Critical couplings of the well r/(1 + r)⁸, from Birman–Schwinger traces

In the continuum in three dimensions, H = −∇² − g v(r) (ħ = 1, mass ½), with v(r) = r/(1 + r)⁸. Bound states with ℓ = 0 appear at couplings g₁ < g₂ < …. Bound the first two from the sums Tₙ = Σⱼ gⱼ⁻ⁿ, then repeat for v multiplied by 1/(1 + r)² and for v multiplied by r/(1 + r).

Bounds are rounded outwards (lower ones down, upper ones up). Percentages come from the printed numbers.

At zero energy the reduced radial function obeys f″ = −g v f. Starting from f(∞) = 1, it is regular when the Jost function D(g), its value at r = 0, vanishes. With y = 1 + r and f = Σ(−g)ⁿfₙ, f₀ = 1, the step from v fₙ to fₙ₊₁ turns y^(−p) into y^(2−p)/((p − 1)(p − 2)). With D = Σ(−g)ⁿdₙ:

v f₀ = 1/y⁷ − 1/y⁸
f₁ = 1/(30y⁵) − 1/(42y⁶)
d₁ = 1/30 − 1/42 = 1/105 ≈ 0.009523810
v f₁ = 1/(30y¹²) − 2/(35y¹³) + 1/(42y¹⁴)
f₂ = 1/(3300y¹⁰) − 1/(2310y¹¹) + 1/(6552y¹²)
d₂ = 1/3300 − 1/2310 + 1/6552 = 41/1801800 ≈ 0.00002275502
d₃ = 317/13094581500, d₄ ≈ 1.450401×10⁻¹¹, d₅ ≈ 5.565948×10⁻¹⁵

Decimals are shown rounded, and later steps use unrounded values. D is the determinant Π(1 − g/gⱼ) of a positive kernel, so T₁ = d₁, T₂ = d₁T₁ − 2d₂, and so on by Newton's identities:

T₂ = 1/11025 − 41/900900 = 19/420420 ≈ 0.00004519290
T₃ = 19/44144100 − 41/189189000 + 317/4364860500 = 1633/5703417720 ≈ 2.863196×10⁻⁷
T₄ ≈ 2.726853×10⁻⁹ − 1.028366×10⁻⁹ + 2.305570×10⁻¹⁰ − 5.801602×10⁻¹¹ ≈ 1.871028×10⁻⁹
T₅ ≈ 1.228786×10⁻¹¹

Positivity means Tₙ^(−1/n) < g₁ < Tₙ₋₁/Tₙ. By Bonferroni's inequalities, the first zero of D cut off at order n is a lower bound for odd n and an upper one for even n. A validated node count gives 152.09913 < g₁ < 152.09914, and brackets give each printed bound's relative error, from the middle of that interval.

n | Tₙ^(−1/n) | Tₙ₋₁/Tₙ | zero at order n
1 | 105 (31%) | none | 105 (31%)
2 | 148.7 (2.2%) | 211 (39%) | none
3 | 151.72 (0.25%) | 157.9 (3.8%) | 150.3 (1.2%)
4 | 152.047 (0.034%) | 153.03 (0.61%) | 152.21 (0.073%)
5 | 152.0914 (0.0051%) | 152.27 (0.11%) | 152.0947 (0.0029%)

Four traces also define a 2×2 Ritz problem, (T₁ − gT₂)(T₃ − gT₄) = (T₂ − gT₃)², or g² − 1892.595g + 265465.7 = 0. Its roots G₁ ≈ 152.564 and G₂ ≈ 1740.03 give g₁ ≤ 152.57, 2.0 times closer than T₃/T₄, and g₂ ≤ 1741. Taking G₂⁻⁴ ≈ 1.09×10⁻¹³ out of T₄ raises that trace's bound from 152.0477 to g₁ ≥ 152.0499, which removes 4.3% of its error. Taking G₁⁻² ≈ 0.000042963 out of T₂ gives g₂ ≥ 669, which is 16% below the node count's g₂ ≈ 799.00.

For v multiplied by 1/(1 + r)²:
v f₀ = 1/y⁹ − 1/y¹⁰
f₁ = 1/(56y⁷) − 1/(72y⁸)
d₁ = 1/56 − 1/72 = 1/252 ≈ 0.003968254
v f₁ = 1/(56y¹⁶) − 2/(63y¹⁷) + 1/(72y¹⁸)
f₂ = 1/(11760y¹⁴) − 1/(7560y¹⁵) + 1/(19584y¹⁶)
d₂ = 1/11760 − 1/7560 + 1/19584 = 11/2878848 ≈ 3.820973×10⁻⁶
d₃ ≈ 1.620757×10⁻⁹, d₄ ≈ 3.851285×10⁻¹³
T₂ = 1/63504 − 11/1439424 = 5/616896 ≈ 8.105094×10⁻⁶
T₃ = 5/155457792 − 11/725469696 + 2479/509843980800 = 3071/140467219200 ≈ 2.186275×10⁻⁸
T₄ ≈ 8.675695×10⁻¹¹ − 3.096934×10⁻¹¹ + 6.431576×10⁻¹² − 1.540514×10⁻¹² ≈ 6.067867×10⁻¹¹
Then g² − 4599.080g + 1523492 = 0, so 358.299 ≤ g₁ ≤ 359.34 and, from T₂, 1665 ≤ g₂ ≤ 4240.

For v multiplied by r/(1 + r):
v f₀ = 1/y⁷ − 2/y⁸ + 1/y⁹
f₁ = 1/(30y⁵) − 1/(21y⁶) + 1/(56y⁷)
d₁ = 1/30 − 1/21 + 1/56 = 1/280 ≈ 0.003571429
v f₁ = 1/(30y¹²) − 4/(35y¹³) + 41/(280y¹⁴) − 1/(12y¹⁵) + 1/(56y¹⁶)
f₂ = 1/(3300y¹⁰) − 1/(1155y¹¹) + 41/(43680y¹²) − 1/(2184y¹³) + 1/(11760y¹⁴)
d₂ = 1/3300 − 1/1155 + 41/43680 − 1/2184 + 1/11760 = 17/5605600 ≈ 3.032682×10⁻⁶
d₃ ≈ 1.127540×10⁻⁹, d₄ ≈ 2.341674×10⁻¹³
T₂ = 1/78400 − 17/2802800 = 3/448448 ≈ 6.689739×10⁻⁶
T₃ = 3/125565440 − 17/1569568000 + 7717/2281367088000 ≈ 1.644354×10⁻⁸
T₄ ≈ 5.872693×10⁻¹¹ − 2.028785×10⁻¹¹ + 4.026930×10⁻¹² − 9.366697×10⁻¹³ ≈ 4.152934×10⁻¹¹
Then g² − 5156.638g + 1880686 = 0, so 393.927 ≤ g₁ ≤ 394.97 and, from T₂, 1892 ≤ g₂ ≤ 4762.

In these two cases node counts give g₁ ≈ 358.395 and 394.020, and g₂ ≈ 1975.2 and 2236.3, so g₂/g₁ goes from 5.25 to 5.51 and 5.68. Bargmann's 1/T₁ now falls short of g₁ by 30% and 29%, and T₂^(−1/2) by 2.0% and 1.9%.